The order of the low levels of BeHe₂⁶⁺ (isosceles triangle with apex angle 120°, R = 1 bohr)

Two electrons move in the continuum around fixed nuclei: Be and He(2) are each a distance R from He(1), at an angle of 120°, where R = 1. In atomic units Ĥ = h₁ + h₂ + 1/r₁₂, with h = −∇²/2 − 4/r_Be − 2/r_He(1) − 2/r_He(2). Energies omit the nuclear repulsion, 4/1 + 8/1 + 8/1.732 ≈ 16.619. The point group is Cs, with Be at (0.66, 0, 0), He(1) at (−0.28, −0.33, 0) and He(2) at (−1.04, 0.33, 0). Levels are numbered 1¹A′, 2¹A′, … in each sector. How much of their order can be proved?

Bounds are rounded outwards (lower ones down, upper ones up). Gaps come from the printed numbers.

The states of h below −1.52 are counted by the eigenvalues above 1 of its Birman–Schwinger kernel. Expanding that in 1950 Sturmians, with a bound on the rest, shows that eigenvalue number 30 is at most 0.986, so there are only 29: 19×a′ + 10×a″. Gaussian orbitals |i⟩ approximate those, and 5×a′ + 2×a″ more allow for correlation. Bounds on their residuals prove h ≥ Σ eᵢ|i⟩⟨i| − 1.52(1 − P), where P projects on all 36. These are the main ones used below, with their radius about the centre of charge, their mean inverse distance from each kind of centre (which shows where they sit) and their e:

orbital | √⟨r²⟩ | ⟨1/r_Be⟩ | ⟨1/r_He(1)⟩ | ⟨1/r_He(2)⟩ | e
1a′ | 0.749 | 3.91 | 1.09 | 0.60 | −11.277
2a′ | 0.833 | 1.13 | 2.14 | 1.31 | −7.501
3a′ | 1.15 | 0.87 | 1.32 | 1.66 | −5.511
1a″ | 1.14 | 1.09 | 0.98 | 0.67 | −4.849
4a′ | 1.2 | 1.09 | 0.93 | 1.02 | −4.598
5a′ | 1.6 | 1.11 | 0.68 | 0.51 | −4.051

Without repulsion a configuration has its bare energy, the sum of its e. A state with an electron outside P is only known to lie above −11.277 − 1.52 = −12.797, a ceiling on every bound from these orbitals. Bazley's projection restores part of the repulsion: by Cauchy–Schwarz, 1/r₁₂ is at least the operator that is (Q r₁₂ Q)⁻¹ on a set Q of configurations and 0 elsewhere, so that replacement lowers every level. Here Q holds all 1296 products, and the true Ĥ in the same space gives upper bounds (25 s). Each gap is relative to the level's distance below the one-electron ion at −11.241.

level | leading configuration (uncertified) | its bare energy | lower | upper | gap
1¹A′ | (1a′)² 96% | −11.277 − 11.277 = −22.554 | −20.497 | −20.226 | 3.0%
1³A′ | 1a′ 2a′ 99% | −11.277 − 7.501 = −18.778 | −17.913 | −17.834 | 1.2%
2¹A′ | 1a′ 2a′ 94% | −11.277 − 7.501 = −18.778 | −17.732 | −17.586 | 2.3%
2³A′ | 1a′ 3a′ 98% | −11.277 − 5.511 = −16.788 | −16.023 | −15.940 | 1.8%
3¹A′ | 1a′ 3a′ 95% | −11.277 − 5.511 = −16.788 | −15.950 | −15.834 | 2.5%
1³A″ | 1a′ 1a″ 97% | −11.277 − 4.849 = −16.126 | −15.216 | −15.159 | 1.5%
1¹A″ | 1a′ 1a″ 94% | −11.277 − 4.849 = −16.126 | −15.137 | −15.054 | 2.2%
3³A′ | 1a′ 4a′ 96% | −11.277 − 4.598 = −15.875 | −14.992 | −14.920 | 2.0%
4¹A′ | 1a′ 4a′ 93% | −11.277 − 4.598 = −15.875 | −14.893 | −14.777 | 3.3%
4³A′ | 1a′ 5a′ 96% | −11.277 − 4.051 = −15.328 | −14.533 | −14.473 | 1.9%
5¹A′ | 1a′ 5a′ 90% | −11.277 − 4.051 = −15.328 | −14.448 | −14.351 | 3.1%

The same calculation puts every other level at −14.145 or above, so exactly 6·1 + 5·3 = 21 states lie lower, counting each level's spin and spatial degeneracy. The proved order is 1¹A′ < 1³A′ < 2¹A′ < {2³A′, 3¹A′} < 1³A″ < 1¹A″ < 3³A′ < 4¹A′ < 4³A′ < 5¹A′, with overlapping enclosures in braces.

Separate Temple–Lehmann bounds with correlated Gaussians narrow 1¹A′ to [−20.2404110, −20.2403403], 1³A′ to [−17.837653, −17.837342], 2¹A′ to [−17.5966, −17.5954] and 1³A″ to [−15.16364, −15.16227].

Where one configuration makes up at least half of both a triplet and a singlet of the same symmetry, the best of these enclosures test Hund's rule. The means are those of the pure configuration in each spin:

configuration | levels | ⟨r₁₂⟩ | ⟨1/r₁₂⟩ | singlet − triplet | lower level
1a′ 2a′ | 1³A′, 2¹A′ | 1.26, 1.16 | 0.909, 1.17 | [0.240742, 0.242253] | triplet
1a′ 3a′ | 2³A′, 3¹A′ | 1.48, 1.44 | 0.801, 0.912 | [−0.010, 0.189] | undecided
1a′ 1a″ | 1³A″, 1¹A″ | 1.21, 1.13 | 0.980, 1.15 | [0.02527, 0.10964] | triplet
1a′ 4a′ | 3³A′, 4¹A′ | 1.32, 1.25 | 0.947, 1.13 | [0.027, 0.215] | triplet
1a′ 5a′ | 4³A′, 5¹A′ | 1.38, 1.35 | 0.853, 1.03 | [0.025, 0.182] | triplet